Hydrogen in an octant of a ball with a harmonic potential: Temple and Lehmann bounds

In atomic units, H = −½∇² − 1/r + 0.00125r² acts in the 3D continuum region r < 10, 0 < θ < π/2, 0 < φ < π/2, with ψ = 0 at r = 10 and ψ = 0 on the flat part of the boundary. Enclose E, the second level with the angular factor sin²θ cos θ sin 2φ. Levels are counted within that sector.

Bounds, including intermediate ones, are rounded outwards (lower ones down, upper ones up). Gaps and percentages come from the printed numbers.

If E < ρ ≤ E₃, the third level, then (H − E)(H − ρ) ≥ 0. That gives Temple's E ≥ ⟨H⟩ − variance/(ρ − ⟨H⟩) whenever ⟨H⟩ < ρ. The term 0.00125r² is at least 0. Removing the wall at r = 10 lowers every level, to the Coulomb level n = 3 + 3 = 6, so E₃ ≥ −1²/(2·6²) ≥ −0.01389. A share 0.18 of the kinetic energy holds −1/r above its level n = 4, −0.03125/0.18. The other 0.82 sees the empty cavity, whose third level exceeds 0.9381, so E₃ ≥ 0.82·0.9381 − 0.03125/0.18 ≥ 0.5956. The tangent 1/r ≤ (75/32)/r² + 8/75 turns the empty cavity's Bessel order 7/2 into 11/4. That function's third positive zero exceeds 12.67, so E₃ ≥ 12.67²/200 − 8/75 ≥ 0.6959. Rounding down, take ρ = 0.69.

The angular factor is an eigenfunction of the angular Laplacian with eigenvalue −12. Put r = 10x and write the radial function as r³ f(x). On 0 < x < 1,
  Hf = [−x f″ − 8f′ − (20 − 25x³)f]/(200x).
The measure is x⁸ dx, and f needs f(1) = 0. The first four basis functions are
  f₁ = 1 − x,  Hf₁ = −(3/50)/x + 1/10 + (1/8)x² − (1/8)x³
  f₂ = x − x²,  Hf₂ = −(1/25)/x − 1/100 + (1/10)x + (1/8)x³ − (1/8)x⁴
  f₃ = x² − x³,  Hf₃ = −9/100 + (1/20)x + (1/10)x² + (1/8)x⁴ − (1/8)x⁵
  f₄ = x³ − x⁴,  Hf₄ = −(3/20)x + (3/25)x² + (1/10)x³ + (1/8)x⁵ − (1/8)x⁶
i, j | ⟨fᵢ, fⱼ⟩ | ⟨fᵢ, Hfⱼ⟩ | ⟨Hfᵢ, Hfⱼ⟩
1, 1 | 1/495 | 109/257400 | 68423/360360000
1, 2 | 1/660 | 1429/4004000 | 1141009/5765760000
2, 2 | 1/858 | 257/819000 | 949541/4455360000
1, 3 | 1/858 | 38/125125 | ≈2.02539434e-4
2, 3 | 1/1092 | 4421/16016000 | ≈2.23483716e-4
3, 3 | 1/1365 | 6791/27227200 | 1589057/6651216000
1, 4 | 1/1092 | 2507/9609600 | ≈2.05234743e-4
2, 4 | 1/1365 | 19897/81681600 | ≈2.30723775e-4
3, 4 | 1/1680 | 10027/44553600 | ≈2.50506660e-4
4, 4 | 1/2040 | 218951/1058148000 | 1361281/5116320000

The 2×2 secular equation ε² − 0.781282ε + 0.0935997 ≈ 0 has roots 0.14775 and 0.63355 (rounded up), so E ≤ 0.63355. Lehmann's vector, which maximizes the Temple bound, is near
  f = 3f₁ − 2f₂ = 3 − 5x + 2x²,
  Hf = −(1/10)/x + 8/25 − (1/5)x + (3/8)x² − (5/8)x³ + (1/4)x⁴,
with ⟨H⟩ = 353/2100 ≈ 0.1681 and variance 0.01178. Subtracting 0.01178/0.5219 ≈ 0.0226 gives E ≥ 0.1455.
The 3×3 secular equation ε³ − 1.89293ε² + 0.803185ε − 0.0788243 ≈ 0 has roots 0.14224, 0.41485 and 1.3359 (rounded up), so E ≤ 0.41485. Lehmann's vector is near
  f = 16f₁ − 39f₂ + 22f₃ = 16 − 55x + 61x² − 22x³,
  Hf = (3/5)/x + 1/100 − (14/5)x + (21/5)x² − (55/8)x³ + (61/8)x⁴ − (11/4)x⁵,
with ⟨H⟩ = 138821/325040 ≈ 0.4271 and variance 0.01356. Subtracting 0.01356/0.2629 ≈ 0.0516 gives E ≥ 0.3755.
The 4×4 secular equation ε⁴ − 3.7466460ε³ + 3.7234071ε² − 1.2299277ε + 0.10995892 ≈ 0 has roots 0.14218, 0.40219, 0.80076 and 2.4016 (rounded up), so E ≤ 0.40219. Lehmann's vector is near
  f = 50f₁ − 165f₂ + 173f₃ − 59f₄ = 50 − 215x + 338x² − 232x³ + 59x⁴,
  Hf = (18/5)/x − 223/25 + x + (1647/100)x² − (1311/40)x³ + (169/4)x⁴ − 29x⁵ + (59/8)x⁶,
with ⟨H⟩ ≈ 0.40221 and variance 5.213e-4. Subtracting 5.213e-4/0.2878 ≈ 0.00181 gives E ≥ 0.40040.

More polynomials close the gap, which is given relative to Δ = E₃ − E ≈ 0.369:
functions | Ritz upper | Temple with Ritz's vector | Lehmann lower | gap/Δ | seconds
2 | 0.64 | −7.42 | 0.14 | 1.4 | 0.003
3 | 0.415 | 0.249 | 0.379 | 0.098 | 0.003
4 | 0.4022 | 0.4004 | 0.4005 | 0.0046 | 0.004
5 | 0.4020 | 0.3974 | 0.4007 | 0.0035 | 0.006
7 | 0.4017720 | 0.4017470 | 0.4017632 | 2.4e-5 | 0.01
9 | 0.401771269 | 0.401771225 | 0.401771251 | 4.9e-8 | 0.01

The lower bound that each floor gives, with four functions (the last is min Hψ/ψ for a polynomial with two nodes):
floor | ρ | Lehmann
free atom | −0.01389 | no bound
shared kinetic energy | 0.5956 | 0.39969
inverse-square tangent | 0.6959 | 0.40055
local energy | 0.77 | 0.40089
At ρ = 0.69, raising the lower bound from 0.4005 to 0.401771251 closes 75% of the 4-function gap.

Local-energy bounds on the same level as the outer wall moves:
outer wall's r | lower | upper
7 | 0.86189 | 0.86190
9 | 0.49909 | 0.49910
10 | 0.40177 | 0.40178
13 | 0.25710 | 0.25711